The hyperfine ground state of a quantum dot with 242 nuclei

A spin 1/2, S₁, has H = Σ A S₁·I (model values, MHz) with 1 × ¹¹⁵In (I = 9/2, A = 50), 1 × ⁷¹Ga (I = 3/2, A = 24), 4 × ⁷¹Ga (I = 3/2, A = 20), 12 × ⁷¹Ga (I = 3/2, A = 12), 24 × ¹¹⁵In (I = 9/2, A = 8), 50 × ⁷⁵As (I = 3/2, A = 6), 50 × ⁷⁵As (I = 3/2, A = 5) and 100 × ¹¹⁵In (I = 9/2, A = 2). Bound the lowest energy E₀.

Bounds are rounded outwards (lower ones down, upper ones up), term by term in the sums for δ and for the coupled state. Errors come from the printed bounds.

E₀ is at least the sum of the minima of H's parts, and for spins a ≤ b a dot product lies between −a(b+1) and ab. Nucleus by nucleus, E₀ ≥ −50×(1/2)×(9/2 + 1) − 24×(1/2)×(3/2 + 1) − 4×20×(1/2)×(3/2 + 1) − 12×12×(1/2)×(3/2 + 1) − 24×8×(1/2)×(9/2 + 1) − 50×6×(1/2)×(3/2 + 1) − 50×5×(1/2)×(3/2 + 1) − 100×2×(1/2)×(9/2 + 1) = −2213.

Call the groups' total spins S₂ to S₉. A star of bonds has no sign problem, so by Perron–Frobenius the ground state has each at its largest size, K = 9/2 for S₂, 3/2 for S₃, 4×3/2 = 6 for S₄, 12×3/2 = 18 for S₅, 24×9/2 = 108 for S₆, 50×3/2 = 75 for S₇, 50×3/2 = 75 for S₈ and 100×9/2 = 450 for S₉. Lieb–Mattis gives its total spin, S = |9/2 + 3/2 + 6 + 18 + 108 + 75 + 75 + 450 − 1/2| = 1475/2. The collinear state gives E₀ ≤ −(1/2)×(50×9/2 + 24×3/2 + 20×6 + 12×18 + 8×108 + 6×75 + 5×75 + 2×450) = −1593, and group by group E₀ ≥ −50×(1/2)×(9/2 + 1) − 24×(1/2)×(3/2 + 1) − 20×(1/2)×(6 + 1) − 12×(1/2)×(18 + 1) − 8×(1/2)×(108 + 1) − 6×(1/2)×(75 + 1) − 5×(1/2)×(75 + 1) − 2×(1/2)×(450 + 1) = −1656.5.

Slice the couplings into nested layers, each with one coupling to a sum of spins S(…):
  26 S₁·S₂ ≥ −26×(1/2)×(9/2 + 1) = −71.5
  4 S₁·S(2,3) ≥ −4×(1/2)×(6 + 1) = −14
  8 S₁·S(2,3,4) ≥ −8×(1/2)×(12 + 1) = −52
  4 S₁·S(2,3,4,5) ≥ −4×(1/2)×(30 + 1) = −62
  2 S₁·S(2…6) ≥ −2×(1/2)×(138 + 1) = −139
  S₁·S(2…7) ≥ −1×(1/2)×(213 + 1) = −107
  3 S₁·S(2…8) ≥ −3×(1/2)×(288 + 1) = −433.5
  2 S₁·S(2…9) ≥ −2×(1/2)×(738 + 1) = −739
So E₀ ≥ −1618.

For spin 1/2 and A > 0 the ground state has every group up and the central spin down, mixed with single flip-flops. Its energy is −ΣAK/2 − δ, where the secular equation reads δ = Σ A²K/(2ΣAK + 2δ − A). Here 2ΣAK = 6372 and A²K = 50²×9/2 = 11250, 24²×3/2 = 864, 20²×6 = 2400, 12²×18 = 2592, 8²×108 = 6912, 6²×75 = 2700, 5²×75 = 1875, 2²×450 = 1800. The right side falls with δ, so upper and lower bounds alternate, starting from half the largest A:
  δ ≤ 25 gives δ ≥ 11250/6372 + 864/6398 + 2400/6402 + 2592/6410 + 6912/6414 + 2700/6416 + 1875/6417 + 1800/6420 ≥ 1.765 + 0.135 + 0.374 + 0.404 + 1.077 + 0.42 + 0.292 + 0.28 = 4.747
  δ ≥ 4.747 gives δ ≤ 11250/6331.494 + 864/6357.494 + 2400/6361.494 + 2592/6369.494 + 6912/6373.494 + 2700/6375.494 + 1875/6376.494 + 1800/6379.494 ≤ 1.777 + 0.136 + 0.378 + 0.407 + 1.085 + 0.424 + 0.295 + 0.283 = 4.785
So E₀ ≥ −(6372/4 + 4.785) = −1597.785, and E₀ ≤ −1597.747.

From above, couple spins of sizes a and b to c (a ⊗ b → c), step by step. In a coupled state Sᵢ acts as gᵢS(X) (projection theorem), with g = 1 at first. Joining X to Y adds the energy G times the product S(X)·S(Y), where G = Σ A gᵢgⱼ over the bonds between them:
  Align S(2…8) to 288: g = 1/192 for spin 3/2, 1/64 for spin 9/2, 1/48 for spin 6, 1/16 for spin 18, 25/96 for spin 75 and 3/8 for spin 108.
  S₁ with S(2…8), 1/2 ⊗ 288 → 575/2: product (82943.75 − 0.75 − 83232)/2 = −144.5, G = 50×(1/64) + 24×(1/192) + 20×(1/48) + 12×(1/16) + 8×(3/8) + 6×(25/96) + 5×(25/96) = 7.9375, energy −36703/32; g scales by (0.75 − 144.5)/82943.75 = −1/577 and 578/577.
  S(1…8) with S₉, 575/2 ⊗ 450 → 1475/2: product (544643.75 − 82943.75 − 202950)/2 = 129375, G = 2×(−1/577) = −2/577, energy < −448.44.
So E₀ ≤ −36703/32 − 448.44 < −1595.4, with S = 1475/2.

Diagonalizing 9 states certifies −1597.7811 ≤ E₀ ≤ −1597.7810 MHz. Measured from the upper end, and relative to the 4.781 that it gains below the collinear state, the errors are 12868% for nuclei, 1228% for groups, 423% for layers, 0.084% for δ's lower bound on E₀ and 50% for the coupled state. At total Sᶻ = 1475/2, ⟨Sᶻ⟩ ≈ −0.498 for S₁, 4.499 for S₂, 1.500 for S₃, 6.000 for S₄, 18.000 for S₅, 108.000 for S₆, 75.000 for S₇, 75.000 for S₈ and 450.000 for S₉, which add up to it apart from rounding.